Choosing operators to bound an electron attachment energy: 4 electrons in 5 orbitals of vinyllithium with the three bonds at C2 each 8° out of plane

Vinyllithium (C₂H₃Li, SMILES [Li]C=C, with its heavy atoms numbered from the left), with the three bonds at C2 each 8° out of plane. Bond lengths in Å: Li–C2 1.88; C2–C3 1.33. We keep 4 electrons in 5 localized RHF/6-31G* orbitals, and freeze the other 14. Filled in the mean field: 1 = σ(Li–C2), 2 = π(C2–C3). Empty: 3 = p(Li), 4 = σ*(Li–C2), 5 = π*(C2–C3).

Let a_p and b_p remove an up and a down electron from orbital p, and E_pq = a_p†a_q + b_p†b_q. Then H = Σ h_pq E_pq + ½ Σ (pq|rs) (E_pq E_rs − δ_qr E_ps) is defined by these rounded integrals, with h_pq = h_qp and (pq|rs) = (qp|rs) = (rs|pq). Any others are set to zero. That can drop small repulsion integrals, apart from their mean field, which we add to h. With that and the rounding, this H is only a model of the active space. Energies are in millihartree.
h11 = −1650, h22 = −1440, h33 = −657, h44 = −814, h55 = −1248, h12 = 2, h13 = 47, h14 = 218, h15 = 2, h23 = 33, h25 = −172, h34 = −3, h35 = 9
(11|11) = 575, (11|22) = 357, (11|33) = 208, (11|44) = 332, (11|55) = 424, (22|22) = 433, (22|33) = 185, (22|44) = 248, (22|55) = 448, (33|33) = 214, (33|44) = 190, (33|55) = 185, (44|44) = 248, (44|55) = 274, (55|55) = 506
(12|12) = 21, (13|13) = 6, (14|14) = 60, (15|15) = 38, (23|23) = 5, (24|24) = 9, (25|25) = 125, (34|34) = 22, (35|35) = 2, (45|45) = 8
(11|13) = −15, (11|14) = −108, (11|23) = −9, (11|25) = 106, (11|34) = 7, (11|35) = −7, (22|13) = −18, (22|14) = −55, (22|23) = −16, (22|25) = −13, (22|34) = −21, (22|35) = 3, (33|12) = −3, (33|14) = 6, (33|15) = −3, (33|23) = 4, (33|24) = −4, (33|25) = 3, (44|13) = −4, (44|14) = −34, (44|23) = −3, (44|25) = 46, (44|34) = 7, (44|35) = −3, (55|12) = 2, (55|13) = −18, (55|14) = −84, (55|15) = 2, (55|23) = −19, (55|25) = 25, (55|34) = −14
(12|15) = 26, (12|23) = −4, (12|25) = 2, (12|34) = 3, (12|45) = −8, (13|14) = 7, (13|34) = 9, (14|23) = 5, (14|25) = −35, (14|34) = 3, (14|35) = 3, (15|23) = −4, (15|24) = −2, (15|25) = 2, (15|34) = 3, (15|35) = −2, (15|45) = −13, (23|24) = −4, (23|25) = 2, (24|34) = 2, (24|45) = 4, (25|34) = 12, (25|35) = −11

Let E₁ be the lowest energy of this finite-basis H for 4 electrons with total spin 0 (sector 1), and E₂ that for 5 electrons with total spin 1/2 (sector 2), in the same orbitals. To bound E₂ − E₁ we need both energies from both sides. ⟨H⟩ is linear in the moments γ_pq = ⟨E_pq⟩ and Γ(pq|rs) = ⟨E_pq E_rs⟩ − δ_qr γ_ps, the spin-free one- and two-electron reduced density matrices (RDMs). As H is real, we can take the state to be real, with γ_pq = γ_qp and Γ(pq|rs) = Γ(rs|pq) = Γ(qp|sr). Minimizing ⟨H⟩ over all values of the moments that meet a chosen set of necessary conditions is a semidefinite program, and gives a lower bound (the variational 2-RDM method, or bootstrap).

Our operators are the excitations E_pq, the triplet excitations M_pq = √6 b_p†a_q, the singlet pairs S_pq = b_q a_p + b_p a_q, the triplet pairs T_pq = √6 a_q a_p, the hole pairs S† and T†, and c_p = √2 a_p and c†. The square roots only clear fractions. Averaging a state over all directions of its spin leaves γ and Γ unchanged, so we always do so, for trial states too. Then γ and Γ determine the averages of our operators' products. Normal ordering gives
⟨S_pq†S_rs⟩ = Γ(pr|qs) + Γ(ps|qr)
⟨T_pq†T_rs⟩ = Γ(pr|qs) − Γ(ps|qr)
For holes, add 2δ_pq w_rs + 2δ_rs w_pq − δ_ps w_rq − δ_rq w_ps to each Γ(pq|rs), where w = δ − γ.

The N-representability conditions that we impose are:
- Sum rules, two for the number of electrons and one for the total spin: in sector 1, Σ γ_pp = 4, Σ_r Γ(pq|rr) = 3γ_pq and Σ_r Γ(pr|rq) = 0, and in sector 2, Σ γ_pp = 5, Σ_r Γ(pq|rr) = 4γ_pq and Σ Γ(pq|qp) = −4.
- Box bounds: 0 ≤ γ_pp ≤ 2, 0 ≤ Γ(pp|qq) ≤ 4, and any other γ is within ±1 and Γ within ±2.
- ⟨A†A⟩ ≥ 0 for each single operator A above.
- The square O†O has ⟨O†O⟩ ≥ 0 for every real combination O of the operators in a chosen basis, so that their moment matrix ⟨A†B⟩ is positive semidefinite. It has a block for each type of operator, and the constant 1 counts as type E. Complete blocks give the P (S, T), Q (S†, T†) and G (E, M) conditions.

This H is small enough to diagonalize, so we do that first. To make a trial state for each sector, we take the main kets of its exact lowest state, and optimize and round their amplitudes. Each trial state, which we don't normalize, gives an upper bound. In its kets, pq creates the singlet pair a_p†b_q† + a_q†b_p†, pp creates a_p†b_p†, and a lone p creates a_p†.
ψ₁ = 200|11 22⟩ − 34|11 55⟩ − 13|22 44⟩ + 7|14 25⟩ − 7|22 55⟩ + 4|14 22⟩ + 3|11 25⟩ + 3|44 55⟩ − 2|11 44⟩ − 2|14 55⟩ + 2|15 24⟩ − 2|22 34⟩ − |14 23⟩ + |15 23⟩ − |25 44⟩
Its energy is U₁ ≈ −3817.436, and its correlation energy, counted from its first ket, is 31. The orbitals hold 1.98, 1.94, 0.00, 0.01 and 0.06 electrons, each rounded separately.

ψ₂ = 100|11 22 3⟩ + 20|11 22 4⟩ − 17|11 55 3⟩ − 7|22 44 3⟩ + 4|14 25 3⟩ − 4|22 55 3⟩ − 3|11 25 4⟩ − 3|11 55 4⟩ − 3|13 22 4⟩ − 2|11 55 2⟩ + 2|44 55 3⟩ − |14 55 3⟩ + |15 24 3⟩ + |22 33 4⟩ − |22 55 4⟩ − |25 44 1⟩ − |25 44 3⟩
Its energy is U₂ ≈ −3706.656, and its correlation energy, counted from the determinant of its most occupied natural orbitals, is 32. The orbitals hold 1.98, 1.94, 0.96, 0.06 and 0.07 electrons, each rounded separately. We also solve each sector with complete blocks beforehand, and use those bounds and the exact energies to decide when to stop.

Each sector's gap is its U minus its lower bound, a gain is a rise of that bound, and the window on E₂ − E₁ is the sum of the two gaps. We use one basis for both sectors. We start with these operators in the basis:
Complete blocks: E, M
The bounds are then −3824.82 and −3720.54.

At each step we look for single operators or groups of up to three that would rule out either sector's minimizer, and shortlist them by cheap estimates that use the trial states. We try each candidate by solving both sectors again, and keep the one that narrows the window most per operator. Those that we show or work through are picked afterwards: the winner, the best for each sector alone, and a sample that favours the better ones. We give each with the lowest eigenvalue that its block would have at each sector's minimizer. It can gain only where that is negative. Choices are made before rounding, and ties or very near ties are broken arbitrarily. Gains, losses and computed bounds follow from the rounded gaps, so a very small gain or loss shows as zero. Moments, matrix entries, weights and other diagnostics are each rounded from unrounded values, so they can disagree in the last digits, or show as zero when small. Numbers are computed in floating point unless they are called proved. Proved bounds are rounded outwards, and their differences come from the printed numbers. By the minimizer we mean the optimal moments, taken near their analytic centre if they aren't unique.

The dual solution is a certificate: it writes ⟨H⟩ as the bound plus nonnegative terms, such as weighted squares. A term's slack is its value in ψ, so the slacks add up to the gap and show where the bound, or ψ, falls short. In a tight certificate, an operator's square can therefore have a large weight only if the operator nearly annihilates ψ. A certificate's split into squares isn't unique, so squares that we quote in different places can come from different splits.

Step 1. The gaps are 7.38 and 13.88. We try 18 candidates, and show 5.
Sector 2. Terms with most slack, taking at most one from each block: the square of E33 + 0.59 E22 + 0.54 E14 − 2.14 + … with weight 131 has 2.9; the square of M15 − 0.58 M24 − 0.2 M12 − 0.15 M51 + … with weight 20 has 1.5.
The minimizer in sector 1 has Γ(15|15) = −0.24 (−0.07 in ψ₁; coefficient 38 in ⟨H⟩, counting every term with this moment) and Γ(11|11) = 1.950 (1.979 in ψ₁). For A = S11†, B = S44† and C = S55†,
⟨A†A⟩ = 4 − 4γ11 + 2Γ(11|11) = 0.062
⟨A†B⟩ = 2Γ(14|14) = −0.46, ⟨B†B⟩ = 4 − 4γ44 + 2Γ(44|44) = 3.93
⟨A†C⟩ = 2Γ(15|15) = −0.48, ⟨B†C⟩ = 2Γ(45|45) = 0.01, ⟨C†C⟩ = 4 − 4γ55 + 2Γ(55|55) = 3.86
So O = A + 0.1B + 0.1C has ⟨O†O⟩ = −0.048, against 0.022 in ψ₁.
add | eigenvalue in sector 1 | in sector 2 | gain in sector 1 | in sector 2
S11, S22, S55 | −0.057 | −0.063 | 2.56 | 2.49
S11, S33, S44 | −0.032 | −0.35 | 0.21 | 2.02
S11†, S44†, S55† | −0.050 | −0.10 | 1.83 | 3.40
S11†, S55† | 0.0021 | −0.028 | 0.00 | 0.19
S22†, S33†, S44† | 0.080 | −0.22 | 0.00 | 0.17
We keep S11†, S44† and S55†. The new certificate in sector 2 has S55† in the square of S11† + 0.1 S44† + 0.08 S55†, with weight 81, and its cross terms with S55† supply 27 of the coefficient 38 of Γ(15|15) in ⟨H⟩.

Step 2. The gaps are 5.55 and 10.48. We try 20 candidates, and show 6.
The minimizer in sector 1 has Γ(15|15) = −0.16 (−0.07 in ψ₁; coefficient 38 in ⟨H⟩) and Γ(12|12) = 0.005 (0.013 in ψ₁; coefficient 21 in ⟨H⟩). For A = S22†, B = S11† and C = S55†,
⟨A†A⟩ = 4 − 4γ22 + 2Γ(22|22) = 0.129
⟨A†B⟩ = 2Γ(12|12) = 0.010, ⟨B†B⟩ = 4 − 4γ11 + 2Γ(11|11) = 0.06
⟨A†C⟩ = 2Γ(25|25) = −0.70, ⟨B†C⟩ = 2Γ(15|15) = −0.32, ⟨C†C⟩ = 4 − 4γ55 + 2Γ(55|55) = 3.85
So O = A + 0.7B + 0.2C has ⟨O†O⟩ = −0.043, against 0.013 in ψ₁.
add | eigenvalue 1 | eigenvalue 2 | gain 1 | gain 2
S22, S33, S44 | −0.026 | −0.26 | 0.19 | 1.43
S14† | −0.0036 | −0.0040 | 0.16 | 0.16
S22† | −0.078 | −0.080 | 1.92 | 1.69
S22†, S33† | −0.093 | −0.32 | 2.05 | 2.20
S33† | −0.0054 | −0.087 | 0.15 | 0.08
S45† | −0.000001 | −0.000063 | 0.00 | 0.01
We keep S22†, which puts a singlet pair into π(C2–C3). To see why S22† and S55† go together, note that S22†|11 55⟩ = S55†|11 22⟩. These kets have amplitudes −34 and 200 in ψ₁, so they cancel in S22† + 0.17 S55†. Its square averages to 0.0008 in ψ₁, against 0.11 for S22† alone. The new certificate in sector 1 has S22† in the square of S11† + 0.53 S22† + 0.16 S55† + 0.09 S44†, with weight 43, and its cross terms with S22† supply 8.2 of the coefficient 9 of Γ(24|24) in ⟨H⟩.

Step 3. The gaps are 3.63 and 8.79. We try 18 candidates, and show 9.
Sector 1. The off-diagonal moments that lower the minimizer's energy most, relative to ψ₁, are Γ(14|14) = −0.17 (−0.13 in ψ₁; coefficient 60 in ⟨H⟩), Γ(15|15) = −0.12 (−0.07 in ψ₁; coefficient 38 in ⟨H⟩) and Γ(11|14) = 0.051 (0.043 in ψ₁; coefficient −216 in ⟨H⟩).
The minimizer in sector 2 has Γ(23|23) = −0.144 (0.00 in ψ₂; coefficient 5 in ⟨H⟩), γ22 = 1.931, γ33 = 0.963, Γ(22|22) = 1.93 and Γ(33|33) = 0. For O = S22† + S33†,
⟨O†O⟩ = [4 − 4γ22 + 2Γ(22|22)] + [4 − 4γ33 + 2Γ(33|33)] + 4Γ(23|23) = 0.14 + 0.15 − 0.58 = −0.29, against 0.27 in ψ₂.
add | eigenvalue 1 | eigenvalue 2 | gain 1 | gain 2
S11, S33, S44 | −0.028 | −0.24 | 0.20 | 1.25
S22, S33 | −0.0021 | −0.021 | 0.02 | 0.23
S33, S44 | −0.0069 | −0.20 | 0.06 | 1.07
S12† | −0.00010 | −0.00032 | 0.00 | 0.01
S14†, S25†, S33† | −0.012 | −0.26 | 0.32 | 1.25
S15† | −0.00018 | −0.00060 | 0.00 | 0.01
S33† | −0.0048 | −0.26 | 0.13 | 0.51
S34† | −0.0029 | −0.010 | 0.01 | 0.09
S45† | −0.000009 | −0.00011 | 0.00 | 0.01
We keep S33†, which puts a singlet pair into p(Li).

Step 4. The gaps are 3.50 and 8.28. We try 18 candidates, and show 7.
The minimizer in sector 2 has Γ(34|34) = −0.11 (0.00 in ψ₂; coefficient 22 in ⟨H⟩), Γ(33|33) = 0 and Γ(44|44) = 0.02. For O = S33 + 0.9 S44,
⟨O†O⟩ = 2Γ(33|33) + 1.62Γ(44|44) + 3.6Γ(34|34) = 0.00 + 0.03 − 0.40 = −0.37, against 0.017 in ψ₂.
add | eigenvalue 1 | eigenvalue 2 | gain 1 | gain 2
S11, S22, S55 | −0.017 | −0.010 | 0.42 | 0.09
S33, S34 | −0.00019 | −0.034 | 0.00 | 0.49
S33, S44 | −0.0061 | −0.21 | 0.06 | 1.15
S12† | −0.00014 | −0.0015 | 0.01 | 0.01
S34† | −0.0069 | −0.032 | 0.04 | 0.12
S35† | −0.000042 | −0.0011 | 0.00 | 0.01
S45† | −0.000017 | −0.00016 | 0.00 | 0.00
We keep S33 and S44. Since S44 takes an electron from the nearly empty σ*(Li–C2), it nearly annihilates ψ₂, and its square averages to only 0.021 there. The new certificate in sector 2 has S44 in the square of S33 + 0.43 S44, with weight 10, and its cross terms with S44 supply 17 of the coefficient 22 of Γ(34|34) in ⟨H⟩.

Step 5. The gaps are 3.44 and 7.13. We try 26 candidates, and show 9.
The minimizer in sector 1 has Γ(11|14) = 0.051 (0.043 in ψ₁; coefficient −216 in ⟨H⟩) and Γ(12|45) = 0.009 (0.004 in ψ₁; coefficient −16 in ⟨H⟩). For A = S25†, B = S14† and C = S11†,
⟨A†A⟩ = 2 − γ22 − γ55 + Γ(22|55) + Γ(25|52) = 0.0094
⟨A†B⟩ = Γ(12|45) + Γ(15|42) = 0.0125, ⟨B†B⟩ = 2 − γ11 − γ44 + Γ(11|44) + Γ(14|41) = 0.017
⟨A†C⟩ = 2Γ(12|15) = −0.006, ⟨B†C⟩ = −2γ14 + 2Γ(11|14) = 0.014, ⟨C†C⟩ = 4 − 4γ11 + 2Γ(11|11) = 0.046
So O = A − 0.9B + 0.4C has ⟨O†O⟩ = −0.0069, against 0.0089 in ψ₁.
add | eigenvalue 1 | eigenvalue 2 | gain 1 | gain 2
S11 | −0.012 | −0.011 | 0.08 | 0.09
S11, S22, S55 | −0.040 | −0.089 | 0.60 | 0.24
S13 | −0.0010 | −0.0012 | 0.01 | 0.01
S22 | −0.00031 | −0.00075 | 0.00 | 0.00
S22, S55 | −0.012 | −0.084 | 0.04 | 0.02
S23 | −0.000042 | −0.0022 | 0.00 | 0.02
S25 | −0.00048 | −0.0042 | 0.00 | 0.00
S14†, S25† | −0.011 | −0.018 | 0.17 | 0.69
T13†, T14†, T25† | 0.0007 | −0.0064 | 0.00 | 0.04
We keep S14† and S25†. Since S14† puts an electron into the nearly full σ(Li–C2), it nearly annihilates ψ₂, and its square averages to only 0.013 there. The new certificate in sector 2 has S14† in the square of S14† − 0.81 S11† − 0.67 S25† − 0.26 S22† + …, with weight 37, and its cross terms with S14† supply −120 of the coefficient −216 of Γ(11|14) in ⟨H⟩.

Step 6. The gaps are 3.27 and 6.44. We try 26 candidates, and show 8.
Sector 2. Slack in each block or other part of the certificate, leaving out any that rounds to zero: E 3.5, M 2.1, S† 0.8.
Sector 2. Off the diagonal, the energy is lowered most by Γ(14|14) = −0.19 (−0.14 in ψ₂; coefficient 60 in ⟨H⟩), Γ(15|15) = −0.14 (−0.08 in ψ₂; coefficient 38 in ⟨H⟩) and Γ(14|22) = 0.067 (0.050 in ψ₂; coefficient −110 in ⟨H⟩).
The minimizer in sector 1 has Γ(45|45) = −0.006 (0.008 in ψ₁; coefficient 8 in ⟨H⟩), Γ(15|15) = −0.12 (−0.07 in ψ₁; coefficient 38 in ⟨H⟩), Γ(11|11) = 1.97, Γ(12|12) = 0.02, Γ(14|14) = −0.16, Γ(22|22) = 1.93, Γ(24|24) = −0.018, Γ(25|25) = −0.337, Γ(44|44) = 0.011 and Γ(55|55) = 0.057. For O = S55 + 0.9 S44 + 0.2 S22 + 0.1 S11,
⟨O†O⟩ = 2Γ(55|55) + 1.62Γ(44|44) + 0.08Γ(22|22) + 0.02Γ(11|11) + 3.6Γ(45|45) + 0.8Γ(25|25) + 0.4Γ(15|15) + 0.72Γ(24|24) + 0.36Γ(14|14) + 0.08Γ(12|12) = 0.326 (diagonal) − 0.408 (cross terms) = −0.082, against 0.0027 in ψ₁.
add | eigenvalue 1 | eigenvalue 2 | gain 1 | gain 2
S11, S22, S55 | −0.052 | −0.032 | 0.74 | 0.30
S11, S55 | −0.020 | −0.011 | 0.17 | 0.09
S14 | −0.0058 | −0.00011 | 0.04 | 0.00
S22, S34, S55 | −0.025 | −0.020 | 0.24 | 0.03
S34 | −0.00070 | −0.0026 | 0.00 | 0.02
S35 | −0.000027 | −0.0015 | 0.00 | 0.01
S13† | −0.00058 | −0.028 | 0.02 | 0.19
S15† | −0.00029 | −0.00045 | 0.00 | 0.00
We keep S11, S22 and S55. The new certificate in sector 1 has S11 in the square of S55 + 0.3 S44 + 0.18 S33 + 0.07 S11 + …, with weight 43, and its cross terms with S11 supply 12 of the coefficient 38 of Γ(15|15) in ⟨H⟩.

Step 7. The gaps are 2.525 and 6.14. We try 23 candidates, and show 9.
The minimizer in sector 1 has Γ(12|45) = 0.009 (0.004 in ψ₁; coefficient −16 in ⟨H⟩) and Γ(14|41) = 0.0063 (0.0040 in ψ₁; coefficient 60 in ⟨H⟩). For A = T14 and B = T25,
⟨A†A⟩ = Γ(11|44) − Γ(14|41) = 0
⟨A†B⟩ = Γ(12|45) − Γ(15|42) = 0.0064, ⟨B†B⟩ = Γ(22|55) − Γ(25|52) = 0.004
So O = A − 0.7B has ⟨O†O⟩ = −0.0070, against 0.0013 in ψ₁.
add | eigenvalue 1 | eigenvalue 2 | gain 1 | gain 2
S12 | −0.00054 | −0.000028 | 0.020 | 0.00
S24 | −0.00033 | −0.0067 | 0.002 | 0.05
S25 | −0.00079 | −0.011 | 0.010 | 0.07
S34 | −0.012 | −0.011 | 0.112 | 0.02
S13† | −0.00068 | −0.031 | 0.025 | 0.31
S35† | −0.00048 | −0.0017 | 0.009 | 0.02
T12, T34 | −0.00052 | 0.029 | 0.018 | 0.00
T14, T25 | −0.0046 | 0.0090 | 0.093 | 0.00
T13†, T14†, T25† | −0.0015 | −0.0018 | 0.004 | 0.01
We keep S13†, which puts a singlet pair into σ(Li–C2) and p(Li). The new certificate in sector 2 has S13† in the square of S11† + 0.71 S22† − 0.37 S25† − 0.3 S13† + …, with weight 22, and its cross terms with S13† supply −27 of the coefficient −30 of Γ(11|13) in ⟨H⟩.

Step 8. The gaps are 2.500 and 5.83. We try 24 candidates, and show 8.
The minimizer in sector 1 has Γ(12|45) = 0.009 (0.004 in ψ₁; coefficient −16 in ⟨H⟩). For A = T14, B = T25 and C = T13,
⟨A†A⟩ = Γ(11|44) − Γ(14|41) = 0
⟨A†B⟩ = Γ(12|45) − Γ(15|42) = 0.0064, ⟨B†B⟩ = Γ(22|55) − Γ(25|52) = 0.005
⟨A†C⟩ = Γ(11|34) − Γ(13|41) = −0.001, ⟨B†C⟩ = Γ(12|35) − Γ(15|32) = 0.003, ⟨C†C⟩ = Γ(11|33) − Γ(13|31) = 0.002
So O = A − 0.8B + 0.5C has ⟨O†O⟩ = −0.010, against 0.0015 in ψ₁.
add | eigenvalue 1 | eigenvalue 2 | gain 1 | gain 2
S14 | −0.0011 | −0.0064 | 0.015 | 0.08
S23 | −0.00038 | −0.0059 | 0.004 | 0.07
S34 | −0.012 | −0.024 | 0.120 | 0.09
S34† | −0.0080 | −0.035 | 0.104 | 0.19
S35† | −0.00050 | −0.0025 | 0.011 | 0.02
T13, T14, T25 | −0.0056 | 0.0008 | 0.117 | 0.00
T14, T25 | −0.0045 | 0.0094 | 0.091 | 0.00
T13†, T14†, T25† | −0.0014 | −0.0027 | 0.004 | 0.01
We keep S34†, which puts a singlet pair into p(Li) and σ*(Li–C2).

Step 9. The gaps are 2.396 and 5.64. We try 23 candidates, and show 7.
Sector 1. Terms with most slack: the square of E25 + 0.3 E11 − 0.26 E22 + 0.22 E12 + … with weight 127 has 0.5; the square of M55 − 0.6 M11 − 0.36 M12 + 0.35 M54 + … with weight 18 has 0.26; the square of S11† + 0.73 S25† − 0.6 S14† − 0.2 S22† + … with weight 35 has 0.12.
The minimizer in sector 2 has Γ(35|45) = 0.010 (0.000 in ψ₂; coefficient 0 in ⟨H⟩), Γ(23|24) = 0.023 (0.000 in ψ₂; coefficient −8 in ⟨H⟩), Γ(22|22) = 1.93, Γ(25|25) = −0.329, Γ(33|44) = 0.016, Γ(34|43) = −0.011 and Γ(55|55) = 0.063. For O = S34 − 0.8 S55 − 0.15 S22,
⟨O†O⟩ = [Γ(33|44) + Γ(34|43)] + 1.28Γ(55|55) + 0.045Γ(22|22) − 3.2Γ(35|45) − 0.6Γ(23|24) + 0.48Γ(25|25) = 0.005 + 0.081 + 0.087 − 0.032 − 0.014 − 0.158 = −0.031, against 0.016 in ψ₂.
add | eigenvalue 1 | eigenvalue 2 | gain 1 | gain 2
S13 | −0.00033 | −0.0041 | 0.003 | 0.05
S34 | −0.011 | −0.024 | 0.095 | 0.13
S45 | −0.00059 | −0.038 | 0.008 | 0.06
S23† | −0.00020 | −0.0089 | 0.007 | 0.05
T12, T34 | −0.00062 | 0.026 | 0.020 | 0.00
T13†, T14†, T25† | −0.0015 | −0.0040 | 0.006 | 0.03
T14†, T25†, T45† | −0.00065 | −0.0034 | 0.001 | 0.04
We keep S34, which takes a singlet pair from p(Li) and σ*(Li–C2). The new certificate in sector 2 has S34 in the square of S55 + 0.5 S44 − 0.25 S34 + 0.17 S22 + …, with weight 18, and its cross terms with S34 supply −3.1 of the coefficient −8 of Γ(23|24) in ⟨H⟩.

With 15 operators added, the gaps are 2.301 and 5.51. We stop here, because little is left to gain in this way. Complete blocks would leave 1.843 and 4.80. This is what each of the earlier choices is now worth:
operators | loss in sector 1 if removed | in sector 2
S11†, S44†, S55† | 1.64 | 3.18
S22† | 0.663 | 1.50
S33† | 0.040 | 0.33
S33, S44 | 0.497 | 1.55
S14†, S25† | 0.329 | 0.90
S11, S22, S55 | 0.84 | 0.54
S13† | 0.015 | 0.47
S34† | 0.079 | 0.23

The sum-of-squares certificate for the conditions that we chose, rounded to rational numbers and verified in exact arithmetic, proves E₁ ≥ −3819.737. These are some of its main squares:
weight | operator | slack
175 | E25 + 0.34 E11 − 0.29 E14 − 0.64 + … | 0.42
132 | E14 − 0.48 E55 − 0.41 E22 + 1.23 + … | 0.22
49 | S55 + 0.18 S22 + 0.14 S44 − 0.13 S34 + … | 0.09
36 | E55 + 0.99 E22 − 0.48 E13 − 2.3 + … | 0.15
The sum E22 + E55 counts the electrons in π(C2–C3) and π*(C2–C3) together, and that number fluctuates much less than its parts: its variance is 0.0052 in ψ₁, against 0.12 for E55 alone.

The sum-of-squares certificate for the conditions that we chose, rounded to rational numbers and verified in exact arithmetic, proves E₂ ≥ −3712.17. These are some of its main squares:
weight | operator | slack
180 | E25 − 0.39 E33 − 0.29 E22 + 0.96 + … | 0.7
87 | E33 + 0.63 E14 + 0.3 E44 − 1.08 + … | 0.6
58 | E55 + 0.99 E22 − 0.35 E34 − 1.9 + … | 0.6
22 | M25 + 0.49 M22 − 0.42 M11 + 0.4 M55 + … | 0.3
Note that E33|11 22 3⟩ = |11 22 3⟩. So this ket of ψ₂ is annihilated by E33 − 1. Its square averages to 0.040 in ψ₂, against 1.0 for E33 alone.

With the trial states, we have proved −3819.74 ≤ E₁ ≤ −3817.43 and −3712.17 ≤ E₂ ≤ −3706.65, and so 105.26 ≤ E₂ − E₁ ≤ 113.09. In particular, sector 1 is the lower. This holds for this rounded H, and is not a bound for the real molecule. Our earlier diagonalization gave E₂ − E₁ ≈ 110.31.